Concavity between exact solutions for a sextic potential in three dimensions

(a) A particle in three dimensions has H = −∇² + V with V = 4r⁶ + 2r⁴ − 63r²/4 (ħ²/2m = 1). E₀ is its lowest energy with angular momentum ℓ = 1. Enclose E₀ using nearby potentials whose lowest states are known in closed form.
(b) As in (a), with V = 4r⁶ + 2r⁴ − 79r²/4 and ℓ = 2.
(c) As in (a), with V = 4r⁶ + 2r⁴ − 95r²/4 and ℓ = 3.

Bounds, including those on roots, are rounded outwards (lower ones down, upper ones up). Gaps and percentages come from the rounded numbers as printed.

(a) Writing ψ = rYf(r), with Y a spherical harmonic, makes f a radial function in 5 dimensions, with ∇²f = f″ + 4f′/r and weight r⁴.

Let λ be the coefficient of r² in V, here −63/4. The lowest level E(λ) is a minimum of linear functions, so it is concave. With φ = e^(−r⁴/2 − r²/4),
  Hφ = [(λ + 55/4)r² + 5/2]φ
  H(r²φ) = [(λ + 87/4)r⁴ + 9r²/2 − 10]φ
  H(r⁴φ) = [(λ + 119/4)r⁶ + 13r⁴/2 − 28r²]φ
At λ = −8N − 55/4, H keeps polynomials of degree N in r², times φ. The N + 1 eigenfunctions so found have at most N nodes, so they are the lowest.

N = 0, λ = −55/4: E = 5/2.

N = 1, λ = −87/4: the matrix [[5/2, −10], [−8, 9/2]] has the characteristic polynomial (2E − 25)(2E + 11)/4, with lowest root −11/2.

N = 2, λ = −119/4: the matrix [[5/2, −10, 0], [−16, 9/2, −28], [0, −8, 13/2]] has the characteristic polynomial E³ − 27E²/2 − 1309E/4 + 12215/8, with lowest root between −15.0307 and −15.0306.

The chord from N = 0 to 1 lies under the curve, so E₀ ≥ (3/4)(2.5) + (1/4)(−5.5) ≥ 0.5. The chord from N = 2 to 1, continued, lies over it: E₀ ≤ (7/4)(−5.5) − (3/4)(−15.0307) ≤ 1.6481.

A rough trial state does no better. The state f = e^(−ar²/2) has ⟨rⁿ⁺²⟩/⟨rⁿ⟩ = (n + 5)/(2a), and kinetic energy 5a/2. So ⟨H⟩ = 5a/2 + 315/(2a³) + 35/(2a²) − 315/(8a), which has a minimum near a = 3.04, and a = 3 gives E₀ ≤ 15/2 + 35/6 + 35/18 − 105/8 = 155/72 < 2.1528.

So 0.5000 ≤ E₀ ≤ 1.6481, a gap of 11% of the height above the bottom of the well (10.4). Numerically (uncertified) E₀ ≈ 0.63658. On the same scale the lower bound misses it by 1.3%, and the upper bounds 1.6481 and 2.1528 by 9.7% and 15%.

(b) Writing ψ = r²Yf(r), with Y a spherical harmonic, makes f a radial function in 7 dimensions, with ∇²f = f″ + 6f′/r and weight r⁶.

Let λ be the coefficient of r² in V, here −79/4. With φ = e^(−r⁴/2 − r²/4),
  Hφ = [(λ + 71/4)r² + 7/2]φ
  H(r²φ) = [(λ + 103/4)r⁴ + 11r²/2 − 14]φ
  H(r⁴φ) = [(λ + 135/4)r⁶ + 15r⁴/2 − 36r²]φ
At λ = −8N − 71/4, H keeps polynomials of degree N in r², times φ.

N = 0, λ = −71/4: E = 7/2.

N = 1, λ = −103/4: the matrix [[7/2, −14], [−8, 11/2]] has the characteristic polynomial E² − 9E − 371/4, with lowest root 9/2 − √113, between −6.1302 and −6.1301.

N = 2, λ = −135/4: the matrix [[7/2, −14, 0], [−16, 11/2, −36], [0, −8, 15/2]] has the characteristic polynomial E³ − 33E²/2 − 1701E/4 + 20349/8, with lowest root between −17.0906 and −17.0905.

The chord from N = 0 to 1 lies under the curve, so E₀ ≥ (3/4)(3.5) + (1/4)(−6.1302) ≥ 1.0924. The chord from N = 2 to 1, continued, lies over it: E₀ ≤ (7/4)(−6.1301) − (3/4)(−17.0906) ≤ 2.0903.

A trial state does better. Take f = φ = r² e^(−5r²/2), so that f′/φ = 2/r − 5r. Averaging over the normalized φ², ⟨rⁿ⁺²⟩/⟨rⁿ⟩ = (n + 11)/10, so ⟨1/r²⟩ = 10/9, ⟨r²⟩ = 11/10, ⟨r⁴⟩ = 143/100 and ⟨r⁶⟩ = 429/200. Then
  kinetic = ⟨25r² − 20 + 4/r²⟩ = 55/2 − 20 + 40/9 = 215/18
  potential = ⟨4r⁶ + 2r⁴ − 79r²/4⟩ = 429/50 + 143/50 − 869/40 = −2057/200
and E₀ ≤ 215/18 − 2057/200 = 2987/1800 < 1.6595.

So 1.0924 ≤ E₀ ≤ 1.6595, a gap of 3.7% of the height above the bottom of the well (15.2). Numerically (uncertified) E₀ ≈ 1.21347. On the same scale the lower bound misses it by 0.80%, and the upper bounds 2.0903 and 1.6595 by 5.8% and 2.9%.

(c) Writing ψ = r³Yf(r), with Y a spherical harmonic, makes f a radial function in 9 dimensions, with ∇²f = f″ + 8f′/r and weight r⁸.

Let λ be the coefficient of r² in V, here −95/4. With φ = e^(−r⁴/2 − r²/4),
  Hφ = [(λ + 87/4)r² + 9/2]φ
  H(r²φ) = [(λ + 119/4)r⁴ + 13r²/2 − 18]φ
  H(r⁴φ) = [(λ + 151/4)r⁶ + 17r⁴/2 − 44r²]φ
At λ = −8N − 87/4, H keeps polynomials of degree N in r², times φ.

N = 0, λ = −87/4: E = 9/2.

N = 1, λ = −119/4: the matrix [[9/2, −18], [−8, 13/2]] has the characteristic polynomial E² − 11E − 459/4, with lowest root 11/2 − √145, between −6.5416 and −6.5415.

N = 2, λ = −151/4: the matrix [[9/2, −18, 0], [−16, 13/2, −44], [0, −8, 17/2]] has the characteristic polynomial E³ − 39E²/2 − 2069E/4 + 30267/8, with lowest root between −18.7772 and −18.7771.

The chord from N = 0 to 1 lies under the curve, so E₀ ≥ (3/4)(4.5) + (1/4)(−6.5416) ≥ 1.7396. The chord from N = 2 to 1, continued, lies over it: E₀ ≤ (7/4)(−6.5415) − (3/4)(−18.7772) ≤ 2.6353.

A trial state does better. Take f = φ = r⁵ e^(−7r²/2), so that f′/φ = 5/r − 7r. Averaging over the normalized φ², ⟨rⁿ⁺²⟩/⟨rⁿ⟩ = (n + 19)/14, so ⟨1/r²⟩ = 14/17, ⟨r²⟩ = 19/14, ⟨r⁴⟩ = 57/28 and ⟨r⁶⟩ = 1311/392. Then
  kinetic = ⟨49r² − 70 + 25/r²⟩ = 133/2 − 70 + 350/17 = 581/34
  potential = ⟨4r⁶ + 2r⁴ − 95r²/4⟩ = 1311/98 + 57/14 − 1805/56 = −5795/392
and E₀ ≤ 581/34 − 5795/392 = 15361/6664 < 2.3051.

So 1.7396 ≤ E₀ ≤ 2.3051, a gap of 2.7% of the height above the bottom of the well (20.6). Numerically (uncertified) E₀ ≈ 1.84925. On the same scale the lower bound misses it by 0.53%, and the upper bounds 2.6353 and 2.3051 by 3.8% and 2.2%.